Error bounds on the C4–C5 midpoint density in bicyclo[1.1.1]pentane

Bicyclo[1.1.1]pentane, C₅H₈, has the SMILES C1C2CC1C2, whose order numbers its heavy atoms. The conformer taken has these (x, y, z) in Å and their images under x → −x and y → −y: C1 (0, 0, 1.24), C2 (0.94, 0, 0), C3 (0, 1.07, −0.62), H on C1 (0, 0.90, 1.86), H on C2 (2.03, 0, 0), H on C3 (0, 2.06, −0.15), H on C3 (0, 1.16, −1.71). Ĥ is the Coulomb Hamiltonian of 10 electrons (28 more are frozen) in 9 orbitals: 1a₂² 3b₁² 9a₁² 5b₂² 4b₁² of Hartree–Fock (RHF) in cc-pVDZ, and the span of their 4 most occupied MP2 natural virtuals. Its rounded integrals define a finite-basis problem, not the continuum one. Energies are in mEh, with totals counted from E(RHF) = −193.919 Eh. The Fock levels are 1a₂ −453, 3b₁ −453, 9a₁ −446 (31% on H), 5b₂ −445 (31% on H), 4b₁ −433 (30% on H), 5b₁ 509 (33% on C1), 2a₂ 510, 10a₁ 578 and 6b₂ 578. Percentages are uncertified weights of orbitals on atoms (all H together) and, below, of vectors in excitations i → a of the RHF determinant (only the largest are listed).

ψ is the lowest of 1368 ¹A₁ states (in C₂v), and A is the C4–C5 midpoint density, the density of all electrons halfway between those nuclei, averaged over its C₂v images (in a₀⁻³). Operators are projected on these states. Enclose ⟨A⟩ in ψ from the means E, a and standard deviations σ, Δ of Ĥ, A in trial states φ: the normalized Møller–Plesset wavefunctions through a given order. A sharp floor under the second level may be used. Bounds are rounded outwards. Widths are taken from the printed bounds; other table entries, intermediate steps and diagnostics use unrounded values.

As an exception, ratios quoted in the text come from the printed numbers. Bounds on sin θ are rounded up, and the worst-case cos θ down.

The one-electron matrix of A has the rounded eigenvalues 0 (×5), 0.0083, 0.0186, 0.0191, 0.025, and the frozen electrons add 0.1058. Filling the unrounded ones from either end with 5 pairs gives A₋ = 0.105 ≤ A ≤ A₊ = 0.248. Shell by shell, RHF gives 0.10584 (frozen electrons) + 2×0.01806 (1a₂) + 2×0.00659 (3b₁) + 2×0.00690 (9a₁) + 2×0.02080 (5b₂) + 2×0.01230 (4b₁) ≈ 0.2351. The determinant's Δ² = 2×0.00934² (5b₂ → 6b₂) + 2×0.00312² (1a₂ → 2a₂) + 2×0.00306² (9a₁ → 10a₁) + 2×0.00143² (4b₁ → 5b₁) + … ≈ 0.0148², and its σ² = 240² is 12% 1a₂ 5b₂ → 2a₂ 6b₂, 12% 3b₁ 9a₁ → 5b₁ 10a₁ and 9.2% 1a₂² → 2a₂². The second ¹A₁ level (88% 4b₁ → 5b₁), rounded down, is β = 581. A verified Cholesky factorization of Ĥ − β plus a rank-one term proves that only ψ lies below it (this step needs the whole matrix, and is not timed below).

Write ψ = φ cos θ + χ sin θ, with χ ⊥ φ. Any admixture of levels above β adds to the spread of φ's energy, so (Temple, Eckart) tan θ ≤ σ/(β − E), which for order 1 is 72.09/(581 + 36.4): at worst, sin θ = 0.1160 and cos θ = 0.9932. If B ⪰ 0 has mean b in φ, Cauchy–Schwarz gives ⟨B⟩ ≥ ⟨ψ|B|φ⟩²/b ≥ (b cos θ − Δ sin θ)²/b for a positive bracket (Weinhold). Here a = 0.2348 and Δ = 0.01498. For B = A − 0.105 the bracket is 0.1298×0.9932 − 0.01498×0.1160 = 0.1272, so ⟨A⟩ ≥ 0.105 + 0.1272²/0.1298 ≈ 0.2296. For B = 0.248 − A the bracket is 0.0132×0.9932 − 0.01498×0.1160 = 0.0114, so ⟨A⟩ ≤ 0.248 − 0.0114²/0.0132 < 0.2383.

The same steps for each trial state, with the milliseconds taken to find it, give:
φ | dimension | ms | E | σ | a | Δ | sin θ ≤ | lower | upper
RHF | 1 | <0.1 | 0.0 | 240 | 0.2351 | 0.0148 | 0.383 | 0.205 | 0.245
order 1 | 66 | 1 | −36.4 | 72.1 | 0.2348 | 0.0150 | 0.116 | 0.2296 | 0.2383
order 2 | 717 | 2 | −39.5 | 25.3 | 0.2346 | 0.0151 | 0.0408 | 0.2331 | 0.2359
order 3 | 1322 | 3 | −39.9 | 9.25 | 0.23455 | 0.0152 | 0.0149 | 0.23406 | 0.23500
order 4 | 1368 | 4 | −39.9 | 3.42 | 0.23453 | 0.0152 | 0.00552 | 0.23435 | 0.23470
order 6 | 1368 | 6 | −40.0 | 0.469 | 0.234522 | 0.0152 | 0.000755 | 0.234499 | 0.234546
order 8 | 1368 | 7 | −40.0 | 0.0637 | 0.2345219 | 0.0152 | 0.000103 | 0.2345188 | 0.2345251

The RHF value, 0.23514697, is first excluded by order 3, and order 8 proves that correlation in this space lowers ⟨A⟩ by 0.0006218 to 0.0006282 a₀⁻³. The width at order 8 is 1.0% of 0.000625, the distance from RHF's 0.235147 to the uncertified true 0.234522.

Diagonalization (uncertified) gives E₀ = −39.95 and ⟨A⟩ = 0.2345218, and locates the slack. For some of the trial states, the table compares the bound on sin θ that an exact E₀ would allow with the true value, and then shows what the error χ is made of and how much it changes ⟨A⟩:
φ | E − E₀ | Eckart's √((E − E₀)/(β − E₀)) | true sin θ | χ | unsigned cosine of χ and (A − a)φ | linear term, sin 2θ ⟨χ, Aφ⟩ | ⟨A⟩ − a
order 1 | 3.6 | 0.077 | 0.051 | 80% doubles | 0.16 | −0.00024 | −0.00030
order 2 | 0.40 | 0.026 | 0.017 | 69% doubles | 0.16 | −8.2×10⁻⁵ | −9.0×10⁻⁵
order 3 | 0.049 | 0.0090 | 0.0057 | 62% doubles | 0.13 | −2.3×10⁻⁵ | −2.4×10⁻⁵
order 4 | 0.0064 | 0.0033 | 0.0020 | 57% doubles | 0.10 | −6.3×10⁻⁶ | −6.5×10⁻⁶
order 6 | 0.00011 | 0.00043 | 0.00027 | 55% doubles | 0.072 | −5.8×10⁻⁷ | −5.9×10⁻⁷

At order 2, the bound on sin θ is 2.4 times the truth: it allows for an error only 621 above E₀, while the root-mean-square excitation is 1500. For order 2, (A − a)φ is 92% singles and χ mainly doubles, and taking the two as parallel overstates the linear term 6.2-fold.

With order 8's sin θ ≤ 0.000103, other observables are bounded too:
observable | range | RHF | a | Δ | lower | upper
inverse-distance sum at C1, Σ1/r over the active electrons, with r measured from the C1 nucleus (in a₀⁻¹) | [2.82, 4.85] | 3.6536 | 3.65253 | 0.348 | 3.65246 | 3.65261
spatial extent, Σr² over the 10 active electrons, about the centre of nuclear charge (in a₀²) | [62.9, 99.1] | 93.565 | 93.3724 | 3.36 | 93.3716 | 93.3731